Which orbitals give the best lower bound from a few operators: one N–H σ bond and one lone pair of the molecule CH₆N₂ (SMILES NCN) with its N3–H8 and N3–H9 bonds stretched to 1.60 Å

The molecule CH₆N₂ (SMILES NCN, with its heavy atoms numbered from the left), with its N3–H8 and N3–H9 bonds stretched from 1.01 to 1.60 Å. We keep 4 electrons in 3 atom-centred combinations of RHF/def2-SVP orbitals, and freeze the other 22. They are 1 = sp(N3→H8), 2 = s(H8), 3 = sp(N3).

Let a_p and b_p remove an up and a down electron from orbital p, and E_pq = a_p†a_q + b_p†b_q. Then H = Σ h_pq E_pq + ½ Σ (pq|rs) (E_pq E_rs − δ_qr E_ps) is defined by these rounded integrals, with h_pq = h_qp and (pq|rs) = (qp|rs) = (rs|pq). Any others are set to zero. That can drop small repulsion integrals, apart from their mean field, which we add to h. With that and the rounding, this H is only a model of the active space. Energies are in millihartree.
h11 = −2110, h22 = −1418, h33 = −2248, h12 = −129, h13 = −154, h23 = −68
(11|11) = 768, (11|22) = 367, (11|33) = 628, (22|22) = 675, (22|33) = 297, (33|33) = 776
(12|12) = 10, (13|13) = 71, (23|23) = 3
(11|12) = −16, (11|13) = 48, (11|23) = 5, (22|13) = 38, (22|23) = −10, (33|12) = −25, (33|13) = 6, (33|23) = 10
(12|13) = 6, (13|23) = −7

E₀ is the lowest energy of this finite-basis H for 4 electrons with total spin 0. ⟨H⟩ is linear in the moments γ_pq = ⟨E_pq⟩ and Γ(pq|rs) = ⟨E_pq E_rs⟩ − δ_qr γ_ps, the spin-free one- and two-electron reduced density matrices (RDMs). As H is real, we can take the state to be real, with γ_pq = γ_qp and Γ(pq|rs) = Γ(rs|pq) = Γ(qp|sr). Minimizing ⟨H⟩ over all values of the moments that meet a chosen set of necessary conditions is a semidefinite program, and gives a lower bound (the variational 2-RDM method, or bootstrap).

Our operators are the excitations E_pq, the triplet excitations M_pq = √6 b_p†a_q, the singlet pairs S_pq = b_q a_p + b_p a_q, the triplet pairs T_pq = √6 a_q a_p, the hole pairs S† and T†, and c_p = √2 a_p and c†. The square roots only clear fractions. Averaging a state over all directions of its spin leaves γ and Γ unchanged, so we always do so, for trial states too. Then γ and Γ determine the averages of our operators' products. Normal ordering gives
⟨E_pq†E_rs⟩ = δ_pr γ_qs + Γ(qp|rs)
⟨M_pq†M_rs⟩ = 3δ_pr γ_qs − Γ(qp|rs) − 2Γ(qs|rp)
⟨S_pq†S_rs⟩ = Γ(pr|qs) + Γ(ps|qr)
For holes, add 2δ_pq w_rs + 2δ_rs w_pq − δ_ps w_rq − δ_rq w_ps to each Γ(pq|rs), where w = δ − γ.

The N-representability conditions that we impose are:
- Sum rules, two for the number of electrons and one for the total spin: R = Σ γ_pp − 4, R_pq = Σ_r Γ(pq|rr) − 3γ_pq and V_pq = Σ_r Γ(pr|rq) are zero.
- Box bounds: 0 ≤ γ_pp ≤ 2, 0 ≤ Γ(pp|qq) ≤ 4, and any other γ is within ±1 and Γ within ±2.
- ⟨A†A⟩ ≥ 0 for each single operator A above.
- The square O†O has ⟨O†O⟩ ≥ 0 for every real combination O of the operators in a chosen basis, so that their moment matrix ⟨A†B⟩ is positive semidefinite. It has a block for each type of operator, and the constant 1 counts as type E. Complete blocks give the P (S, T), Q (S†, T†) and G (E, M) conditions. With only two holes, Q alone would already be exact.

This H is small enough to diagonalize, so we do that first. To make a trial state, we take the main kets of the exact lowest state, and optimize and round their amplitudes. This trial state, which we don't normalize, gives an upper bound. In its kets, pq creates the singlet pair a_p†b_q† + a_q†b_p†, and pp creates a_p†b_p†.
ψ = 50|12 33⟩ + 35|11 33⟩ + 27|22 33⟩ − 3|11 22⟩ − 2|11 23⟩ − 2|13 22⟩
Its energy is U ≈ −5324.671, and its correlation energy, counted from the determinant of its most occupied natural orbitals, is 44. The orbitals hold 1.07, 0.93 and 2.00 electrons. By the gap we mean U minus the lower bound, and by a gain or loss a rise or fall of the lower bound. We also solve with complete blocks beforehand, and use that bound and E₀ to judge our progress and decide when to stop.

We start with an empty basis. The bound is then −6141.

A complete block is the same condition in any orbitals, but a few operators are not, and nor are the box bounds. We add up to 11 operators in these orbitals, and then start again in delocalized orbitals and localized orbitals that span the same space. To set that budget, we made a first run in each set of orbitals, not shown here. Each could go past 11 operators while its gap was still large, but had to stop once it had 23 or more. They added 15, 12 and 11 respectively. We took the smallest number, but at least 11. At each step we look for single operators or small groups that would rule out the current minimizer, and shortlist them, mainly by cheap estimates that use ψ. We try each candidate by solving again, and keep the one that raises the bound most per operator. Those that we show or work through are picked afterwards: the winner, and a sample that favours large gains and violations. Choices are made before rounding, and ties or very near ties are broken arbitrarily. Gains, losses and computed bounds follow from the rounded gaps, so a very small gain or loss shows as zero. Moments, matrix entries, weights and other diagnostics are each rounded from unrounded values, so they can disagree in the last digits, or show as zero when small. Numbers are computed in floating point unless they are called proved. Proved bounds are rounded outwards, and the windows between them come from the printed numbers, as do percentages. By the minimizer we mean the optimal moments, taken near their analytic centre if they aren't unique.

In tables, O combines the new operators, and perhaps some already in the basis, so that its square has a negative average at the minimizer.

Steps 1 to 3, showing only what we keep:
step | gap | add | O | ⟨O†O⟩ | in ψ | gain
1 | 816 | E13, E31, E33 | E31 + 0.7 E13 − 0.6 E33 | −6.1 | 1.8 | 306
2 | 510 | E21 | E31 + 0.9 E21 + 0.7 E13 | −4.2 | 1.8 | 72
3 | 438 | E11, E32 | E32 − 0.9 E13 − 0.8 E11 | −8.0 | 1.7 | 195

The dual solution is a certificate: it writes ⟨H⟩ as the bound plus nonnegative terms, such as weighted squares. A term's slack is its value in ψ, so the slacks add up to the gap and show where the bound, or ψ, falls short. In a tight certificate, an operator's square can therefore have a large weight only if the operator nearly annihilates ψ. A certificate's split into squares isn't unique, so squares that we quote in different places can come from different splits.

Step 4. The gap is 243.3. We try 22 candidates, and show 10.
Terms with most slack, taking at most one from each block: the square of E31 + 0.94 E21 − 0.93 E11 + 0.41 E32 + … with weight 27 has 49; the square of S22† with weight 68 has 48.
The off-diagonal moments that lower the minimizer's energy most, relative to ψ, are γ13 = 0.46 (0.01 in ψ; coefficient −308 in ⟨H⟩, counting every term with this moment), Γ(11|12) = 1.65 (0.50 in ψ; coefficient −32 in ⟨H⟩) and γ12 = 1 (0.89 in ψ; coefficient −258 in ⟨H⟩).
add | O | ⟨O†O⟩ | in ψ | gain
1 | E31 + 0.8 E13 + 0.6 E33 − 1.2 | −2.1 | 0.55 | 38.2
E12 | E12 − 0.9 E11 + 0.8 E21 | −6.3 | 1.2 | 85.2
E12, E22, E23 | E32 + 0.8 E23 − 0.7 E22 − 0.2 E12 | −5.0 | 1.3 | 207.3
E22 | E22 − 0.9 E31 − 0.8 E13 | −5.7 | 1.7 | 38.2
M11, M21 | M21 + 0.8 M11 | −5.8 | 0.03 | 79.5
M12, M21, M32 | M12 − 0.8 M21 + 0.6 M32 | −15 | 2.7 | 40.5
S11, S12 | S11 − 0.9 S12 | −3.6 | 0.08 | 51.8
S11, S22 | S22 + 0.9 S11 | −6.5 | 2.0 | 19.9
S11, S22, S23 | S22 + 0.8 S11 − 0.6 S23 | −9.4 | 2.0 | 30.3
S11†, S22† | S11† + S22† | −8.0 | 2.2 | 20.0
We keep E12, which moves an electron from s(H8) to sp(N3→H8). The operator E12 − 0.9 E11 takes an electron from the antibonding combination of s(H8) and sp(N3→H8), φ2 − 0.9φ1 (where φ_p is orbital p), which holds only 0.11 electrons. So its square averages to only 0.30 in ψ, against 1.6 for E12 alone. The new certificate has E12 in the square of E11 − 0.99 E12 − 0.21 E13 − 0.1 E21 + …, with weight 53, and its cross terms with E12 supply −105 of the coefficient −258 of γ12 in ⟨H⟩.

If a square averages to −v at the minimizer, forcing it up to zero should raise the bound by about kv²/2, where k is its stiffness. A new operator often gains more than that, since it allows other squares too. One extra solve gives the stiffness of every square: 1/k = gᵀ(∇²Φ)⁻¹g, where g is the gradient of that average with respect to the independent moments, and Φ = −μ Σ log det is the interior-point solver's barrier, summed over the blocks and scalar inequalities, at the central path's point with μ = gap/200. These estimates can be a poor guide, so we leave them out at steps where box bounds account for much of the gap, and out of a step's table, or its set of worked examples, if that has an estimate far above the gap.

Step 5. The gap is 158.1. We try 22 candidates, and show 12.
(a) The minimizer has Γ(13|13) = −0.40 (−0.02 in ψ; coefficient 71 in ⟨H⟩), Γ(33|33) = 1.56 (1.99 in ψ), γ11 = 1.22 (1.07 in ψ), γ33 = 1.78 and Γ(11|11) = 0.44. For O = S11† + S33†,
⟨O†O⟩ = [4 − 4γ11 + 2Γ(11|11)] + [4 − 4γ33 + 2Γ(33|33)] + 4Γ(13|13) = 0.00 + 0.00 − 1.60 = −1.60, against 0.33 in ψ.
Adding S11† and S33† would give the enlarged matrix the lowest eigenvalue −0.79, whose eigenvector's square has stiffness 390, which suggests a gain of 122. They gain 29.8.
(b) The minimizer has Γ(23|23) = −2 (−0.03 in ψ; coefficient 3 in ⟨H⟩), γ22 = 1 and Γ(23|32) = −0.56. For O = E32 + 0.8 E23,
⟨O†O⟩ = [γ22 + Γ(23|32)] + 0.64[γ33 + Γ(23|32)] + 1.6Γ(23|23) = 0.44 + 0.78 − 3.20 = −1.98, against 0.64 in ψ.
Adding E23 would give eigenvalue −1.5 and stiffness 18, so we expect 20. It gains 34.3.
(c) The minimizer has Γ(22|22) = 0. For O = S22† + S33†,
⟨O†O⟩ = [4 − 4γ22 + 2Γ(22|22)] + [4 − 4γ33 + 2Γ(33|33)] + 4Γ(23|23) = 0.00 + 0.00 − 8.00 = −8.00, against 0.59 in ψ.
Adding S22† and S33† would give eigenvalue −4.0 and stiffness 3.3, so we expect 26. They gain 6.0. The new minimizer satisfies this square mainly by moving Γ(23|23) from −2 to 0.
Gains from other candidates: the constant → 115.5; E22 → 115.5; M11 and M12 → 28.5; M21, M23 and M32 → 11.4; M23 and M32 → 6.0; S11† and S12† → 28.5; S11† and S22† → 10.9; S12† and S22† → 21.1; c1† and c2† → 11.4.
We keep the constant.

Step 6. The gap is 42.6. We try 22 candidates, and show 9.
Terms with most slack: the square of E21 + 0.84 E11 + 0.77 E33 − 3.93 + … with weight 30 has 19; 3.0(2 + Γ(23|23)) has 6.
(a) The minimizer has Γ(23|23) = −2 (−0.03 in ψ; coefficient 3 in ⟨H⟩), γ22 = 0.94, γ33 = 1.97, Γ(22|22) = 0.12 and Γ(33|33) = 1.95. For O = S33† + 0.9 S22†,
⟨O†O⟩ = [4 − 4γ33 + 2Γ(33|33)] + 0.81[4 − 4γ22 + 2Γ(22|22)] + 3.6Γ(23|23) = 0.02 + 0.39 − 7.20 = −6.79, against 0.47 in ψ.
Adding S22† and S33† would give eigenvalue −3.8 and stiffness 11, so we expect 79, except that a gain can't exceed the gap. They gain 6.0.
(b) The minimizer has Γ(11|11) = 0.296 (0.36 in ψ), γ11 = 1.090 (1.074 in ψ), γ12 = 0.862, Γ(11|12) = 0.492, Γ(11|22) = 0.84 and Γ(12|21) = 0.76. For O = S11† + 0.4 S12†,
⟨O†O⟩ = [4 − 4γ11 + 2Γ(11|11)] + 0.16[2 − γ11 − γ22 + Γ(11|22) + Γ(12|21)] + 0.8[2Γ(11|12) − 2γ12] = 0.232 + 0.251 − 0.592 = −0.109, against 0.028 in ψ.
Adding S11† and S12† would give eigenvalue −0.095 and stiffness 1100, so we expect 5.0. They gain 3.6.
(c) For O = S22 + 0.6 S33,
⟨O†O⟩ = 2Γ(22|22) + 0.72Γ(33|33) + 2.4Γ(23|23) = 0.24 + 1.40 − 4.80 = −3.16, against 1.8 in ψ.
Adding S22 and S33 would give eigenvalue −2.3 and stiffness 13, so we expect 34. They gain 4.5.
Gains from other candidates: E23 → 6.6; M12 and M21 → 0.5; M12 and M22 → 12.1; M23 and M32 → 5.8; S12 and S22 → 8.1; S11† and S33† → 5.8.
We keep E23, which moves an electron from sp(N3) to s(H8). The new certificate has E23 in the square of E11 + 0.77 E33 + 0.07 E23 + 0.07 E32 − 2.64 + …, with weight 298, and its cross terms with E23 supply all of the coefficient 3 of Γ(23|23) in ⟨H⟩.

Step 7. The gap is 36.0. We try 22 candidates, and show 12.
(a) The minimizer has Γ(11|22) = 0.83 (0.73 in ψ), γ22 = 0.934, Γ(12|21) = 0.78, Γ(12|22) = 0.39 and Γ(22|22) = 0.12. For O = M12 + 0.5 M22,
⟨O†O⟩ = [3γ22 − 2Γ(11|22) − Γ(12|21)] + 0.25[3γ22 − 3Γ(22|22)] − 3Γ(12|22) = 0.36 + 0.61 − 1.17 = −0.20, against 0.011 in ψ.
Adding M12 and M22 would give eigenvalue −0.18 and stiffness 1300, so we expect 21. They gain 12.3.
(b) The minimizer has Γ(11|11) = 0.285 (0.36 in ψ), γ11 = 1.085 (1.074 in ψ), γ12 = 0.867 and Γ(11|12) = 0.492. For O = S11† + 0.4 S12†,
⟨O†O⟩ = [4 − 4γ11 + 2Γ(11|11)] + 0.16[2 − γ11 − γ22 + Γ(11|22) + Γ(12|21)] + 0.8[2Γ(11|12) − 2γ12] = 0.230 + 0.255 − 0.600 = −0.115, against 0.028 in ψ.
Adding S11† and S12† would give eigenvalue −0.10 and stiffness 1700, so we expect 8.5. They gain 6.5.
(c) The minimizer has Γ(22|22) = 0.125 (0.21 in ψ) and Γ(12|22) = 0.394. For O = S22 − 0.5 S12,
⟨O†O⟩ = 2Γ(22|22) + 0.25[Γ(11|22) + Γ(12|21)] − 2Γ(12|22) = 0.250 + 0.403 − 0.788 = −0.135, against 0.016 in ψ.
Adding S12 and S22 would give eigenvalue −0.11 and stiffness 2600, so we expect 16. They gain 10.2.
Gains from other candidates: M11 and M21 → 2.3; M12 and M21 → 0.4; M13 and M31 → 0.4; M13 and M32 → 1.3; M21 and M32 → 0.5; M23 and M32 → 0.7; S11 and S12 → 0.4; S11† and S22† → 0.5; S13† and S23† → 0.8.
We keep M12 and M22. To see why M12 and M22 go together, note that M12|22 33⟩ = −M22|12 33⟩. These kets have amplitudes 27 and 50 in ψ, so they cancel in M12 + 0.54 M22. Its square averages to 0.0082 in ψ, against 0.63 for M12 alone. The new certificate has M22 in the square of M12 + 0.52 M22, with weight 68.

With 11 operators added, the bound is −5348.39 and the gap is 23.72.

The sum-of-squares certificate for the conditions that we chose, rounded to rational numbers and verified in exact arithmetic, proves E₀ ≥ −5348.40. These are some of its main squares:
weight | operator | slack
261 | E11 + 0.94 E33 − 0.46 E12 − 2.47 + … | 15.6
210 | E31 + 0.17 E13 − 0.16 E33 + 0.13 + … | 4.6
68 | M12 + 0.52 M22 | 0.6
The operator E11 − 1.1 E12 takes an electron from the antibonding combination of sp(N3→H8) and s(H8), φ1 − 1.1φ2, which holds only 0.11 electrons. So its square averages to only 0.36 in ψ, against 1.4 for E11 alone.
Since E31 puts an electron into the nearly full sp(N3), it nearly annihilates ψ, and its square averages to only 0.0060 there.

With the trial state, we have proved −5348.40 ≤ E₀ ≤ −5324.67, a window of 23.73, or 54% of ψ's correlation energy. Our earlier diagonalization gave E₀ ≈ −5324.70, so the lower bound is off by 23.70 and the upper by 0.03.

Now take delocalized orbitals. In terms of the first set of orbitals χ, they are:
1 = σ(N3–H8) + sp(N3) ≈ 0.41χ1 + 0.38χ2 + 0.83χ3
2 = σ(N3–H8) − sp(N3) ≈ 0.61χ1 + 0.55χ2 − 0.56χ3
3 = σ*(N3–H8) ≈ 0.67χ1 − 0.74χ2
The integrals are rounded afresh, so E₀ may change a little:
h11 = −2292, h22 = −1883, h33 = −1602, h12 = 91, h13 = −235, h23 = −241
(11|11) = 674, (11|22) = 523, (11|33) = 514, (22|22) = 507, (22|33) = 491, (33|33) = 565
(12|12) = 103, (13|13) = 83, (23|23) = 135
(11|12) = −60, (11|13) = 108, (11|23) = 85, (22|12) = −31, (22|13) = 30, (22|23) = 62, (33|12) = 39, (33|13) = 31, (33|23) = −2
(12|13) = −10, (12|23) = −66, (13|23) = 64

As before, we first diagonalize H, solve with complete blocks, and make a trial state:
ψ = 50|11 22⟩ − 10|11 33⟩ + 4|12 33⟩ − 3|22 33⟩ − |11 23⟩
Its energy is U ≈ −5326.858, and its correlation energy, counted from its first ket, is 44. The orbitals hold 1.98, 1.91 and 0.11 electrons.

With the same starting basis, the bound is −8021.

Step 1. The gap is 2694. We try 22 candidates, and show 13.
Terms with most slack: 154(2 + Γ(11|13)) has 308; 139(2 + Γ(12|33)) has 266; 132(2 − Γ(12|32)) has 264.
(a) The minimizer has Γ(12|32) = 2 (0.00 in ψ; coefficient −132 in ⟨H⟩) and Γ(11|23) = −2 (−0.06 in ψ; coefficient 170 in ⟨H⟩). For A = M12, B = M13 and C = M23,
⟨A†A⟩ = 3γ22 − 2Γ(11|22) − Γ(12|21) = 0
⟨A†B⟩ = 3γ23 − 2Γ(11|23) − Γ(12|31) = 6, ⟨B†B⟩ = 3γ33 − 2Γ(11|33) − Γ(13|31) = 0
⟨A†C⟩ = −3Γ(12|32) = −6, ⟨B†C⟩ = −2Γ(12|33) − Γ(13|32) = 6, ⟨C†C⟩ = 3γ33 − 2Γ(22|33) − Γ(23|32) = 0
So O = A − B + C has ⟨O†O⟩ = −36, against 0.1 in ψ.
Adding M12, M13 and M23 would constrain Γ(12|33), Γ(12|32), Γ(13|32), Γ(12|31) and Γ(11|23), whose box-bound terms have slack 266 + 264 + 264 + 34 + 18 = 846. They gain 732.
(b) The minimizer has Γ(12|33) = −2 (−0.08 in ψ; coefficient 78 in ⟨H⟩) and Γ(12|12) = −2 (0.02 in ψ; coefficient 103 in ⟨H⟩). For A = E12, B = E21, C = E23 and D = E33,
⟨A†A⟩ = γ22 + Γ(12|21) = 0
⟨A†B⟩ = Γ(12|12) = −2, ⟨B†B⟩ = γ11 + Γ(12|21) = 0
⟨A†C⟩ = Γ(12|32) = 2, ⟨B†C⟩ = γ13 + Γ(12|23) = 2, ⟨C†C⟩ = γ33 + Γ(23|32) = 0
⟨A†D⟩ = Γ(12|33) = −2, ⟨B†D⟩ = Γ(12|33) = −2, ⟨C†D⟩ = Γ(23|33) = 2, ⟨D†D⟩ = γ33 + Γ(33|33) = 0
So O = A + B − C + D has ⟨O†O⟩ = −24, against 0.2 in ψ.
Adding E12, E21, E23 and E33 would constrain Γ(12|33), Γ(12|32), Γ(23|33), Γ(12|12) and Γ(12|23), whose box-bound terms have slack 266 + 264 + 255 + 208 + 75 = 1068. They gain 1236.
Gains from other candidates: E12, E21 and E23 → 730; E12, E21 and E33 → 483; M11 and M12 → 116; M12, M13 and M21 → 298; M12, M13, M21 and M31 → 457; M12 and M33 → 446; M21 and M33 → 446; S12, S23 and S33 → 750; S13 and S23 → 536; S12† and S23† → 266; S13† and S23† → 446.
We keep E12, E21, E23 and E33. The new certificate has E33 in the square of E23 − 0.97 E21 − 0.57 E33 − 0.12 E12, with weight 112.

Step 2. The gap is 1458. We try 22 candidates, and show 7.
Terms with most slack: 129(2 + Γ(13|32)) has 264; 121(2 − Γ(13|33)) has 242.
Off the diagonal, the energy is lowered most by Γ(11|13) = −2 (0.00 in ψ; coefficient 216 in ⟨H⟩), Γ(11|23) = −2 (−0.06 in ψ; coefficient 170 in ⟨H⟩) and γ13 = 0.67 (0.00 in ψ; coefficient −470 in ⟨H⟩).
add | O | ⟨O†O⟩ | in ψ | gain
E11 | E12 − 0.5 E11 | −1.7 | 1.1 | 159
E13 | E12 + E13 | −4.0 | 0.05 | 565
E13, E31, E32 | E13 + 0.9 E23 + 0.8 E31 + 0.7 E32 | −14 | 1.2 | 1264
E32 | E23 + 0.8 E32 − 0.6 E33 | −2.0 | 0.79 | 206
M11, M12, M13 | M13 − 0.9 M11 − 0.8 M12 | −29 | 0.1 | 469
S13, S22, S33 | S33 − 0.7 S13 + 0.6 S22 | −9.3 | 0.71 | 335
S13†, S23† | S13† + 0.9 S23† | −4.0 | <0.01 | 230
We keep E13, which moves an electron from σ*(N3–H8) to σ(N3–H8) + sp(N3). Since E13 puts an electron into the nearly full σ(N3–H8) + sp(N3), it nearly annihilates ψ, and its square averages to only 0.019 there. The new certificate has E13 in the square of E13 − 0.29 E33 + 0.29 E23 + 0.06 E12 + …, with weight 222, and its cross terms with E13 supply all of the coefficient 128 of Γ(13|32) in ⟨H⟩.

Step 3. The gap is 893. We try 22 candidates, and show 7.
Terms with most slack: 128(2 + Γ(13|23)) has 237; 135(2 + Γ(23|23)) has 219.
(a) The minimizer has Γ(12|22) = −1.67 (−0.01 in ψ; coefficient −62 in ⟨H⟩), γ22 = 0.48 (1.91 in ψ), Γ(11|22) = 0.65, Γ(12|21) = −0.33 and Γ(22|22) = 0.31. For O = M12 − M22,
⟨O†O⟩ = [3γ22 − 2Γ(11|22) − Γ(12|21)] + [3γ22 − 3Γ(22|22)] + 6Γ(12|22) = 0.47 + 0.51 − 10.02 = −9.04, against less than 0.01 in ψ.
Adding M12 and M22 gains 64.
(b) The minimizer has Γ(13|23) = −2 (−0.15 in ψ; coefficient 128 in ⟨H⟩) and γ33 = 1.67 (0.11 in ψ). For A = S33†, B = S12† and C = S22†,
⟨A†A⟩ = 4 − 4γ33 + 2Γ(33|33) = 0
⟨A†B⟩ = 2Γ(13|23) = −4, ⟨B†B⟩ = 2 − γ11 − γ22 + Γ(11|22) + Γ(12|21) = 0
⟨A†C⟩ = 2Γ(23|23) = −4, ⟨B†C⟩ = −2γ12 + 2Γ(12|22) = −3.27, ⟨C†C⟩ = 4 − 4γ22 + 2Γ(22|22) = 2.70
So O = A + 0.9B + 0.7C has ⟨O†O⟩ = −16, against 2.3 in ψ.
Adding S12†, S22† and S33† would constrain Γ(13|23) and Γ(23|23), whose box-bound terms have slack 237 + 219 = 456. They gain 518.
Gains from other candidates: E11 → 139; E11, E22 and E31 → 593; E32 → 435; M11, M12 and M13 → 241; M11 and M13 → 125.
We keep E32, which moves an electron from σ(N3–H8) − sp(N3) to σ*(N3–H8). The new certificate has E32 in the square of E23 + 0.95 E13 − 0.82 E21 + 0.61 E32 + …, with weight 111, and its cross terms with E32 supply all of the coefficient 128 of Γ(13|23) in ⟨H⟩.

Steps 4 to 7, showing only what we keep:
step | gap | add | O | ⟨O†O⟩ | in ψ | gain
4 | 458 | E31 | E13 + 0.8 E31 | −2.2 | 1.0 | 264
5 | 193.9 | E11 | E12 − 0.7 E11 + 0.7 E21 | −2.6 | 2.2 | 124.3
6 | 69.6 | 1 | E13 + 0.4 E11 − 0.9 | −0.71 | 0.034 | 42.5
7 | 27.10 | S22†, S33† | S22† + 0.4 S33† | −0.55 | 0.15 | 14.09

With 11 operators added, the bound is −5339.87 and the gap is 13.01.

The sum-of-squares certificate for the conditions that we chose, rounded to rational numbers and verified in exact arithmetic, proves E₀ ≥ −5339.87. These are some of its main squares:
weight | operator | slack
212 | E13 + 0.33 E23 + 0.29 E11 − 0.58 + … | 5.2
158 | E23 − 0.36 E21 − 0.33 E12 − 0.33 E33 + … | 1.8
41 | S22† + 0.23 S33† | 0.2
Note that S22†|11 33⟩ = S33†|11 22⟩. These kets have amplitudes −10 and 50 in ψ, so they cancel in S22† + 0.2 S33†. Its square averages to 0 in ψ, against 0.15 for S22† alone.

With the trial state, we have proved −5339.87 ≤ E₀ ≤ −5326.85, a window of 13.02, or 30% of ψ's correlation energy. Our earlier diagonalization gave E₀ ≈ −5327.02, so the lower bound is off by 12.85 and the upper by 0.17.

Now take localized orbitals. In terms of the first set of orbitals χ, they are:
1 = σ(N3–H8) ≈ 0.74χ1 + 0.67χ2
2 = sp(N3) ≈ χ3
3 = σ*(N3–H8) ≈ 0.67χ1 − 0.74χ2
The integrals are rounded afresh, so E₀ may change a little:
h11 = −1927, h22 = −2248, h33 = −1602, h12 = −156, h13 = −332, h23 = −60
(11|11) = 544, (11|22) = 454, (11|33) = 535, (22|22) = 776, (22|33) = 470, (33|33) = 565
(12|12) = 34, (13|13) = 177, (23|23) = 40
(11|12) = 35, (11|13) = 32, (11|23) = 33, (22|12) = 9, (22|13) = 167, (33|12) = 25, (33|13) = 16, (33|23) = 27
(12|13) = 6, (12|23) = 35

As before, we first diagonalize H, solve with complete blocks, and make a trial state:
ψ = 50|11 22⟩ − 12|22 33⟩ − 2|11 33⟩ − 2|12 33⟩
Its energy is U ≈ −5325.161, and its correlation energy, counted from its first ket, is 43. The orbitals hold 1.89, 1.99 and 0.12 electrons.

With the same starting basis, the bound is −7098.

Step 1. The gap is 1773. We try 22 candidates, and show 10.
(a) The minimizer has Γ(12|23) = −2 (0.00 in ψ; coefficient 70 in ⟨H⟩), Γ(13|22) = −2 (0.00 in ψ; coefficient 334 in ⟨H⟩), γ11 = 2, γ22 = 2, Γ(11|33) = 0, Γ(13|31) = 0 and Γ(22|22) = 2. For O = M22 − 0.6 M31,
⟨O†O⟩ = [3γ22 − 3Γ(22|22)] + 0.36[3γ11 − 2Γ(11|33) − Γ(13|31)] + 1.2[2Γ(12|23) + Γ(13|22)] = 0.00 + 2.16 − 7.20 = −5.04, against 2.0 in ψ.
Adding M22 and M31 would constrain Γ(12|23) and Γ(13|22), whose box-bound terms have slack 455 + 225 = 680. They gain 553.
(b) The minimizer has γ33 = 0. For O = M13 − M22,
⟨O†O⟩ = [3γ33 − 2Γ(11|33) − Γ(13|31)] + [3γ22 − 3Γ(22|22)] + 2[2Γ(12|23) + Γ(13|22)] = 0.00 + 0.00 − 12.00 = −12.00, against 0.3 in ψ.
Adding M13 and M22 would constrain Γ(12|23) and Γ(13|22), whose box-bound terms have slack 455 + 225 = 680. They gain 678.
Gains from other candidates: E12, E21 and E23 → 797; E12 and E32 → 389; E21 and E23 → 597; M12 and M22 → 104; M12, M22 and M31 → 681; M22 and M23 → 112; S12 and S23 → 441; S12† and S23† → 678.
We keep M13 and M22.

Step 2. The gap is 1095. We try 22 candidates, and show 9.
Terms with most slack: 177(2 + Γ(13|13)) has 274; 70(2 + Γ(12|32)) has 140.
(a) The minimizer has Γ(22|23) = 2 (0.00 in ψ; coefficient 0 in ⟨H⟩), γ23 = −0.67 (0.00 in ψ; coefficient −120 in ⟨H⟩), γ22 = 2, γ33 = 0, Γ(22|22) = 2, Γ(22|33) = 0 and Γ(23|32) = 0. For O = M22 + M23,
⟨O†O⟩ = [3γ22 − 3Γ(22|22)] + [3γ33 − 2Γ(22|33) − Γ(23|32)] + 2[3γ23 − 3Γ(22|23)] = 0.00 + 0.00 − 16.02 = −16.02, against less than 0.1 in ψ.
Adding M23 would constrain Γ(22|23) and Γ(12|33), whose box-bound terms have slack 104 + 39 = 143. It gains 132.
(b) The minimizer has Γ(13|13) = −2 (−0.45 in ψ; coefficient 177 in ⟨H⟩), γ11 = 2, Γ(11|33) = 0 and Γ(13|31) = 0. For O = M13 − 0.6 M31,
⟨O†O⟩ = [3γ33 − 2Γ(11|33) − Γ(13|31)] + 0.36[3γ11 − 2Γ(11|33) − Γ(13|31)] + 3.6Γ(13|13) = 0.00 + 2.16 − 7.20 = −5.04, against 0.74 in ψ.
Adding M31 would constrain Γ(13|13), whose box-bound term has slack 274. It gains 313.
(c) The minimizer has Γ(13|33) = 2 (0.00 in ψ; coefficient 32 in ⟨H⟩), γ13 = 1 and Γ(33|33) = 0. For O = E33 − 0.9 E13 − 0.8 E31,
⟨O†O⟩ = [γ33 + Γ(33|33)] + 0.81[γ33 + Γ(13|31)] + 0.64[γ11 + Γ(13|31)] − 1.8Γ(13|33) − 1.6[γ13 + Γ(13|33)] + 1.44Γ(13|13) = 0.00 + 0.00 + 1.28 − 3.60 − 4.80 − 2.88 = −10.00, against 0.9 in ψ.
Adding E13, E31 and E33 would constrain Γ(13|13) and Γ(13|33), whose box-bound terms have slack 274 + 64 = 338. They gain 355.
Gains from other candidates: M21 → 76; M32 → 102; M33 → 64; S11 and S33 → 288; S11†, S22† and S33† → 453; S22† and S23† → 112.
We keep M31, which moves an electron from σ(N3–H8) to σ*(N3–H8) and flips its spin. Note that M13|22 33⟩ = −M31|11 22⟩. These kets have amplitudes −12 and 50 in ψ, so they cancel in M13 − 0.24 M31. Its square averages to 0.0090 in ψ, against 0.33 for M13 alone. The new certificate has M31 in the square of M13 − 0.58 M22 − 0.23 M31, with weight 127, and its cross terms with M31 supply all of the coefficient 177 of Γ(13|13) in ⟨H⟩.

Step 3. The gap is 782. We try 22 candidates, and show 6.
Terms with most slack: 70(2 + Γ(12|32)) has 140; 52(2 − Γ(22|23)) has 104; 52(2 − Γ(12|22)) has 103.
Off the diagonal, the energy is lowered most by γ13 = 1 (0.00 in ψ; coefficient −664 in ⟨H⟩), γ12 = 1 (0.02 in ψ; coefficient −312 in ⟨H⟩), Γ(12|32) = −2 (0.00 in ψ; coefficient 70 in ⟨H⟩) and Γ(11|23) = −2 (0.00 in ψ; coefficient 66 in ⟨H⟩).
add | O | ⟨O†O⟩ | in ψ | gain
E21, E22, E32 | E21 − 0.6 E22 + 0.6 E32 | −5.3 | 2.1 | 287
M11, M12, M32 | M11 − M12 − 0.4 M32 | −15 | 1.1 | 290
M12 | M12 + M22 | −12 | 0.2 | 164
M12, M21, M32 | M21 − 0.9 M12 − 0.6 M32 | −19 | 2.4 | 587
M23 | M22 + M23 | −16 | <0.1 | 132
S13†, S22†, S23† | S22† − 0.8 S23† + 0.6 S13† | −13 | <0.1 | 252
We keep M12, M21 and M32.

Step 4. The gap is 194.5. We try 22 candidates, and show 10.
Terms with most slack: 40(2 + Γ(23|23)) has 77; the square of M21 − 0.77 M22 − 0.41 M31 − 0.39 M32 + … with weight 28 has 43; 19(2 − Γ(13|33)) has 39.
(a) The minimizer has Γ(23|23) = −2 (−0.08 in ψ; coefficient 40 in ⟨H⟩). For A = M23 and B = M32,
⟨A†A⟩ = 3γ33 − 2Γ(22|33) − Γ(23|32) = 0
⟨A†B⟩ = −3Γ(23|23) = 6, ⟨B†B⟩ = 3γ22 − 2Γ(22|33) − Γ(23|32) = 4.27
So O = A − 0.7B has ⟨O†O⟩ = −6.3, against 2.5 in ψ.
Adding M23 would constrain Γ(23|23), whose box-bound term has slack 77. It gains 123.8.
(b) The minimizer has Γ(11|13) = −2 (0.00 in ψ; coefficient 64 in ⟨H⟩), γ11 = 1.73, γ13 = −0.17, γ33 = 0.42, Γ(11|11) = 1.73, Γ(11|33) = 0.31 and Γ(13|31) = −0.15. For O = M11 − 0.9 M13,
⟨O†O⟩ = [3γ11 − 3Γ(11|11)] + 0.81[3γ33 − 2Γ(11|33) − Γ(13|31)] − 1.8[3γ13 − 3Γ(11|13)] = 0.00 + 0.64 − 9.88 = −9.24, against 0.28 in ψ.
Adding M11 would constrain Γ(11|13), whose box-bound term has slack 25. It gains 79.1.
(c) The minimizer has Γ(13|33) = 2 (0.00 in ψ; coefficient 32 in ⟨H⟩), Γ(23|23) = −2 (−0.08 in ψ; coefficient 40 in ⟨H⟩), Γ(12|32) = −0.15, Γ(22|22) = 1.69 and Γ(33|33) = 0.27. For O = S33 − 0.8 S13 + 0.5 S22,
⟨O†O⟩ = 2Γ(33|33) + 0.64[Γ(11|33) + Γ(13|31)] + 0.5Γ(22|22) − 3.2Γ(13|33) + 2Γ(23|23) − 1.6Γ(12|32) = 0.54 + 0.10 + 0.85 − 6.40 − 4.00 + 0.24 = −8.67, against 1.1 in ψ.
Adding S13, S22 and S33 would constrain Γ(23|23) and Γ(13|33), whose box-bound terms have slack 77 + 39 = 116. They gain 108.8.
Gains from other candidates: E11 and E13 → 7.5; E23 and E32 → 45.8; E31 and E33 → 12.6; M33 → 79.1; S22 and S33 → 51.2; S13†, S22† and S33† → 134.4; S22† and S33† → 78.9.
We keep M23, which moves an electron from σ*(N3–H8) to sp(N3) and flips its spin. Note that M23|11 33⟩ = −M32|11 22⟩. These kets have amplitudes −2 and 50 in ψ, so they cancel in M23 − 0.04 M32. Its square averages to 0.0090 in ψ, against 0.018 for M23 alone. The new certificate has M23 in the square of M23 − 0.46 M21 − 0.16 M12 − 0.08 M32 + …, with weight 85, and its cross terms with M23 supply 156 of the coefficient 334 of Γ(13|22) in ⟨H⟩.

Steps 5 and 6, showing only what we keep:
step | gap | add | O | ⟨O†O⟩ | in ψ | gain
5 | 70.7 | M11 | M11 − M13 | −12 | 0.3 | 67.5
6 | 3.24 | S11†, S22†, S33† | S11† + S22† + 0.3 S33† | −0.22 | 0.002 | 2.78

With 11 operators added, the bound is −5325.616 and the gap is 0.455.

For a proof in whole numbers, we take the conditions that we chose, and leave out operators or split blocks wherever that loses little. We then search for whole numbers near their sum-of-squares certificate for 400⟨H⟩, by lattice reduction and simulated annealing, having found nothing good enough for 10⟨H⟩, 20⟨H⟩, 40⟨H⟩ or 100⟨H⟩. Each Gram matrix Z below is given by its lower triangle. It is positive semidefinite, since in Gaussian elimination every pivot is positive, and so Σ Z_AB ⟨A†B⟩ ≥ 0.

M11: 73245
M23: −2830 48645
M22: 28873 2784 30934
M21: 10606 −34308 7874 27558
M13: −2049 6734 12252 −328 10604
M12: −5321 −5677 878 4498 1608 1719
M31: −84 −379 −2962 −816 −2290 −472 524
M32: 438 −1004 816 1010 379 218 −115 52
Pivots: 73245, 48536, 19239, 207, 548, 1.0, 0.04, 0.01

S11†: 58177
S33†: 14265 3498
S22†: 10147 2494 1957
Pivots: 58177, 0.22, 27

Sum rules: −468930 R + 124381 R11 + 46476 R12 + 15820 R13 + 173519 R22 + 24784 R23 + 111875 R33 + 87800 V11 + 13236 V12 − 3020 V13 + 70569 V22 − 3184 V23 − 5872 V33
Subtract the averages of all these from 400⟨H⟩. For example, these coefficients of 400⟨H⟩ split as follows:
γ12: −124800 = 14628 (M) − 139428 (sum rules)
Γ(12|21): 13600 = −144769 (M) + 158369 (sum rules)
Γ(12|33): 20000 = −26476 (M) + 46476 (sum rules)
Γ(13|13): 70800 = 13740 (M) + 57060 (S†)
Γ(23|23): 16000 = 6024 (M) + 9976 (S†)
Γ(23|32): 16000 = −48697 (M) + 64697 (sum rules)
The remainder is −2130248 + 2γ13 − 2Γ(11|12) + 2Γ(11|13) − 2Γ(12|32) + 2Γ(13|32) + Γ(33|33), which by the box bounds is at least −2130266.
So E₀ ≥ −2130266/400. The computed bound was −5325.616, so this shorter proof gives up 0.049.

With the trial state, we have proved −5325.665 ≤ E₀ ≤ −5325.161, a window of 0.504, or 1.2% of ψ's correlation energy. Our earlier diagonalization gave E₀ ≈ −5325.544, so the lower bound is off by 0.121 and the upper by 0.383.

Each set of orbitals has its own trial state, and complete blocks would leave them gaps of 0.031, 0.165 and 0.383. So to compare them, we give how far each gap is above that:
operators added, at most | atom-centred orbitals | delocalized orbitals | localized orbitals
0 | 816 | 2694 | 1773
2 | 816 | 2694 | 1095
4 | 438 | 1458 | 782
7 | 158.1 | 193.7 | 70.3
9 | 36.0 | 26.93 | 2.86
11 | 23.69 | 12.84 | 0.072